The 4fδ level of NeLi¹²⁺ at R = 1 bohr

An electron in ℝ³ has H = −½Δ − 10/r_A − 3/r_B in atomic units, with A and B fixed 1 apart. In ξ = r_A+r_B and η = r_B−r_A, 4fδ has axial angular momentum m = 2, no node in ξ and one node in η. We enclose the 4fδ eigenvalue E.

Bounds are rounded outwards (lower ones down, upper ones up). Gaps and percentages come from the printed numbers, unless stated otherwise.

At R = 0 the level is the 4f state of charge 13, at −169/32. 3dδ and 4fδ never cross, so at large R they end at −50/9 (n = 3 on A) and −25/8 (n = 4 on A), 4fδ with parabolic numbers n₁ = 0, n₂ = 1.

With E = −2p², 2r_Ar_B(H−E) splits into
X = −∂(ξ²−1)∂ + 4/(ξ²−1) + p²(ξ²−1) − 13ξ on ξ > 1 and Y = −∂(1−η²)∂ + 4/(1−η²) + p²(1−η²) − 7η on |η| < 1.
Let α be X's lowest eigenvalue, and β Y's second. Both grow with p, and they cancel at the p of 4fδ. So any p and λ with α ≥ λ ≥ −β prove E ≥ −2p², and the reverse inequalities prove the reverse.

For a lower bound take p = 1.62 and λ = −13.7, and put ν = 13/2p = 325/81 and x = 3.24(ξ−1). Expand in Laguerre functions, f = x e^(−x/2) Σ cₖLₖ⁽²⁾(x), whose squared norms go as the binomials C(k+2,2). X is the diagonal 6.48(k+3/2) − ν(ν−1) − 13, plus D†D with D = x d/dx + x/2 − 244/81, minus 6.48/(x+6.48). D†D is a sum of squares that link neighbouring k. The last term is −1 plus more squares, since f²x/(x+6.48) is the minimum of (f−d)² + xd²/6.48 over a second series d with coefficients dₖ. Dropping the squares that reach k ≥ 2 can only lower X + 13.7. It leaves a diagonal tail ≥ 10.2 and this form, exact in the proof and rounded here:
−2.667c₀² + 11.44c₁² + (2.012c₀ + 3c₁)² + (c₀ − d₀)² + 3(c₁ − d₁)² + 0.4630(d₀ − d₁)².
Gaussian elimination, here and below on the exact form, gives the pivots 1.46 (d₀), 1.70 (c₀), 3.26 (d₁), 0.914 (c₁). Each negative one counts an eigenvalue under λ, and with no negative pivot, α ≥ −13.7.

On series Σ (2l+1)uₗPₗ⁽²⁾(η) of associated Legendre functions, Y − 13.7 has the form Σ C(l+2,4)[(2l+1)(l²+l−20.7)uₗ² + 7(l+3)(uₗ−uₗ₊₁)² + 2.6244(l+3)(l+4)(uₗ−uₗ₊₂)²/(2l+3)]. Dropping the squares that reach l ≥ 7 leaves a tail ≥ 35.3 and this symmetric 5×5 band matrix:
l | diagonal | to l+1 | to l+2 | pivot
2 | −27.25 | −35 | −11.25 | −27.3
3 | 1.736 | −210 | −61.24 | 46.7
4 | 1062 | −735 | −200.4 | 248
5 | 6337 | −1960 | – | 2287
6 | 21543 | – | – | 18045
With one negative pivot, β ≥ 13.7 and E ≥ −2(1.62)² ≥ −5.25.

For an upper bound keep every square, but set the coefficients with k ≥ 2 or l ≥ 7 to zero, which can only raise α and β. At p = 1.6, λ = −13.75 and ν = 65/16, X + 13.75 gives
−3.091c₀² + 9.926c₁² + (2.063c₀ + 3c₁)² + 3(1.063c₁)² + (c₀ − d₀)² + 3(c₁ − d₁)² + 0.4688(d₀ − d₁)² + 1.875d₁²,
which is about −0.34 at (d₀, c₀, d₁, c₁) = (3, 4, 0, −1), so α < −13.75. Y − 13.75 gives Σ C(l+2,4)[(2l+1)(l²+l−20.75)uₗ² + 7(l+3)(uₗ−uₗ₊₁)² + 2.56(l+3)(l+4)(uₗ−uₗ₊₂)²/(2l+3)]:
l | diagonal | to l+1 | to l+2 | pivot
2 | −27.78 | −35 | −10.97 | −27.8
3 | −1.517 | −210 | −59.73 | 42.6
4 | 1050 | −735 | −195.5 | 151
5 | 6812 | −1960 | – | −40.6
6 | 26978 | – | – | 289789
With 2 negative pivots, β < 13.75 and E < −5.12.

Keeping N Laguerre and L Legendre terms, and tuning p, gives these bounds on E. The spreads are the distances between the two bounds on α, and on β, at the true p.
N | L | α spread | β spread | lower | upper | gap/(−E) | time
0 | 0 | – | – | −10.9 | none | – | 10 ms
2 | 3 | 0.2 | 2 | −5.96 | −5.09 | 17% | 10 ms
2 | 5 | 0.2 | 0.01 | −5.210 | −5.140 | 1.4% | 10 ms
3 | 5 | 1×10⁻⁵ | 0.01 | −5.1684 | −5.1640 | 0.085% | 9 ms
3 | 7 | 1×10⁻⁵ | 8×10⁻⁶ | −5.1641899 | −5.1641844 | 0.00011% | 8 ms
4 | 9 | 1×10⁻⁷ | 1×10⁻⁹ | −5.164185737 | −5.164185698 | 7.6×10⁻⁷% | 7 ms
The first row, with no squares, solves 6p + 6.5/p − 42.25/p² = 9. With long cuts but one whole group of squares omitted, the bound is −8.16 without 7(1−η) (58% too low), −5.88 without D†D (14% too low), −5.87 without p²(1−η²) (14% too low) and −5.29 without the differences of the dₖ (2.4% too low).

Uncertified, the eigenfunctions of X and Y for 4fδ have ⟨ξ⟩ = 2.496, ⟨ξ²⟩ = 6.812, ⟨η⟩ = 0.012 and ⟨η²⟩ = 0.293. So ⟨1/r_A⟩ = 2(2.496 + 0.012)/(6.812 − 0.293) = 0.769, ⟨1/r_B⟩ = 2(2.496 − 0.012)/(6.812 − 0.293) = 0.762. Their unrounded values give ⟨−½Δ⟩ = 4.82 and, by the virial theorem, dE/dR = 0.35.

Going through the united atom's n = 4 shell, cuts that reach a gap of 0.01% before rounding give:
level | ξ, η nodes | p | N | L | E
4sσ | 3, 0 | 1.5 | 6 | 6 | [−4.2457, −4.2455]
4pσ | 2, 1 | 1.5 | 5 | 7 | [−4.7416, −4.7414]
4pπ | 2, 0 | 1.5 | 4 | 6 | [−4.4323, −4.4319]
4dσ | 1, 2 | 1.7 | 4 | 8 | [−6.0108, −6.0106]
4dπ | 1, 1 | 1.6 | 4 | 7 | [−5.0516, −5.0514]
4dδ | 1, 0 | 1.5 | 4 | 5 | [−4.6584, −4.6580]
4fσ | 0, 3 | 1.7 | 4 | 8 | [−6.0570, −6.0565]
4fπ | 0, 2 | 1.7 | 4 | 7 | [−5.5779, −5.5776]
4fδ | 0, 1 | 1.6 | 3 | 6 | [−5.1644, −5.1641]
4fφ | 0, 0 | 1.6 | 3 | 5 | [−4.8642, −4.8640]
This proves 4fσ < 4dσ < 4fπ < 4fδ < 4dπ < 4fφ < 4pσ < 4dδ < 4pπ < 4sσ.